A wire network of eight cells at flux 1/10 per square

· · 1 · ·
2 3 4 5 6
7 7 8 · ·
8 8 8 · ·

Equal digits mark the unit squares of one cell, and thin wires follow the cells' outlines. With f = 1/10 flux quanta per square, bound the lowest eigenvalue λ of (−i d/ds − a)², where a is the vector potential along a wire and junctions are Kirchhoff. In a superconductor, λ sets the Little–Parks shift of Tc.

Bounds are rounded outwards (lower ones down, upper ones up). Percentages come from the printed bounds.

From the picture's lower left corner, the junctions are at A(1, 3), B(2, 3), C(3, 3), D(4, 3), E(0, 2), F(1, 2), G(2, 2), H(3, 2), I(4, 2), J(0, 1). A ring of length P whose flux is δ from an integer costs at least (2πδ/P)². Share out each wire's kinetic energy among rings:

cells enclosed | wires | P | flux | level | share | share×level ≥
2 | AE AF EF | 4 | 1/10 | π²/400 | 1/3 | 0.0082
6 | DI DI′ | 4 | 1/10 | π²/400 | 1/2 | 0.0123
2, 7 | AE AF EJ FG GJ | 8 | 3/10 | 9π²/1600 | 1/6 | 0.0092
4, 8 | BC BG CH GJ HJ | 12 | 1/2 | π²/144 | 1/2 | 0.0342
5, 6 | CD CH DI′ HI | 6 | 1/5 | π²/225 | 1/6 | 0.0073
7, 8 | EF EJ FG GH HJ | 10 | 3/5 | 4π²/625 | 1/6 | 0.0105
1, 4, 5 | BC′ BG CD DI GH HI | 8 | 3/10 | 9π²/1600 | 1/6 | 0.0092
2, 3, 7 | AB AE BG EJ GJ | 8 | 2/5 | π²/100 | 1/6 | 0.0164
4, 7, 8 | BC BG CH EF EJ FG HJ | 12 | 7/10 | π²/400 | 1/6 | 0.0041
3, 4, 5, 7 | AB AF BC CD DI EF EJ GH GJ HI | 12 | 1/2 | π²/144 | 1/6 | 0.0114
1, 2, 3, 4, 5 | AB AE BC′ CD DI EF FG GH HI | 12 | 1/2 | π²/144 | 1/6 | 0.0114
1, 3, 4, 5, 6 | AB AF BC′ CD DI′ FG GH HI | 12 | 1/2 | π²/144 | 1/3 | 0.0228

No wire's shares may exceed 1 in all, and each wire collects share×level from every ring through it. The phase θ is for later.

wire | cells beside it | ℓ | θ = 2πf∫x dy | share used | cost per probability
AB | 3 | 1 | 0 | 5/6 | 0.0164 + 0.0114 + 0.0114 + 0.0228 = 0.0620
AE | 2 | 2 | 0 | 5/6 | 0.0082 + 0.0092 + 0.0164 + 0.0114 = 0.0452
AF | 2, 3 | 1 | −π/5 | 1 | 0.0082 + 0.0092 + 0.0114 + 0.0228 = 0.0516
BC | 1, 4 | 1 | 0 | 5/6 | 0.0342 + 0.0041 + 0.0114 = 0.0497
BC′ | 1 | 3 | −π/5 | 2/3 | 0.0092 + 0.0114 + 0.0228 = 0.0434
BG | 3, 4 | 1 | −2π/5 | 1 | 0.0342 + 0.0092 + 0.0164 + 0.0041 = 0.0639
CD | 5 | 1 | 0 | 1 | 0.0073 + 0.0092 + 0.0114 + 0.0114 + 0.0228 = 0.0621
CH | 4, 5 | 1 | −3π/5 | 5/6 | 0.0342 + 0.0073 + 0.0041 = 0.0456
DI | 5, 6 | 1 | −4π/5 | 1 | 0.0123 + 0.0092 + 0.0114 + 0.0114 = 0.0443
DI′ | 6 | 3 | −π | 1 | 0.0123 + 0.0073 + 0.0228 = 0.0424
EF | 2, 7 | 1 | 0 | 1 | 0.0082 + 0.0105 + 0.0041 + 0.0114 + 0.0114 = 0.0456
EJ | 7 | 1 | 0 | 5/6 | 0.0092 + 0.0105 + 0.0164 + 0.0041 + 0.0114 = 0.0516
FG | 3, 7 | 1 | 0 | 1 | 0.0092 + 0.0105 + 0.0041 + 0.0114 + 0.0228 = 0.0580
GH | 4, 8 | 1 | 0 | 1 | 0.0105 + 0.0092 + 0.0114 + 0.0114 + 0.0228 = 0.0653
GJ | 7, 8 | 3 | −2π/5 | 1 | 0.0092 + 0.0342 + 0.0164 + 0.0114 = 0.0712
HI | 5 | 1 | 0 | 1 | 0.0073 + 0.0092 + 0.0114 + 0.0114 + 0.0228 = 0.0621
HJ | 8 | 6 | −6π/5 | 5/6 | 0.0342 + 0.0105 + 0.0041 = 0.0488

The cheapest wire bounds the whole, so λ ≥ 0.0424, set by DI′. From above, London's trial state has constant modulus. If its phase winds (0, 0, 0, 0, 0, 0, 0, 1) times around the cells, its loop currents 2πj obey Kirchhoff's equations, with lengths as resistances and winding − flux as the source:

4j₁ − j₄ = −1/10
4j₂ − j₃ − j₇ = −1/10
−j₂ + 4j₃ − j₄ − j₇ = −1/10
−j₁ − j₃ + 4j₄ − j₅ − j₈ = −1/10
−j₄ + 4j₅ − j₆ = −1/10
−j₅ + 4j₆ = −1/10
−j₂ − j₃ + 6j₇ − 3j₈ = −1/5
−j₄ − 3j₇ + 10j₈ = 1 − 2/5

Thus j ≈ (−0.036900, −0.045290, −0.054810, −0.047600, −0.046027, −0.036507, −0.026349, 0.047335), and Σj×(right side) ≈ 0.060384. Times 4π², over the total length 29, this gives λ ≤ 0.08221. The windings (0, 0, 0, 0, 0, 0, 0, 0) give the next-lowest value, 0.1263.

Solving on each wire gives an exact count. The levels below k² number Σ⌊kℓ/π⌋ plus the negative pivots of the Hermitian matrix with diagonal Σ cot kℓ and off-diagonals −Σexp(iθ)/sin kℓ.

Here every kℓ is below π, so only the pivots count.

k | pivots, A to J | count
0.2746 | 8.73, 10.0, 9.22, 6.55, 8.23, 6.30, 6.65, 5.72, 0.527, 0.0080 | 0
0.2747 | 8.73, 10.0, 9.22, 6.55, 8.22, 6.30, 6.65, 5.72, 0.524, −0.0033 | 1

The count gives 0.075405 ≤ λ ≤ 0.075461. The rings reach 56% of that upper bound, and London's exceeds it by 8.9%.

The three methods at this and other fields:

flux f | rings' bound, best shares | λ | London's bound | windings
1/12 | 0.0355 | 0.0662 to 0.0663 | 0.0798 | (0, 0, 0, 0, 0, 0, 0, 1)
1/10 | 0.0452 | 0.075405 to 0.075461 | 0.0823 | (0, 0, 0, 0, 0, 0, 0, 1)
1/6 | 0.0604 | 0.119 to 0.120 | 0.163 | (0, 0, 0, 0, 0, 0, 0, 1)
1/4 | 0.0778 | 0.129 to 0.130 | 0.253 | (0, 0, 0, 0, 0, 0, 1, 1)
1/3 | 0.0403 | 0.137 to 0.138 | 0.304 | (0, 0, 0, 1, 0, 0, 1, 1)
5/12 | 0.0610 | 0.144 to 0.145 | 0.407 | (0, 0, 1, 0, 1, 0, 1, 2)
1/2 | 0.0685 | 0.120 to 0.121 | 0.372 | (0, 1, 0, 1, 0, 1, 1, 2)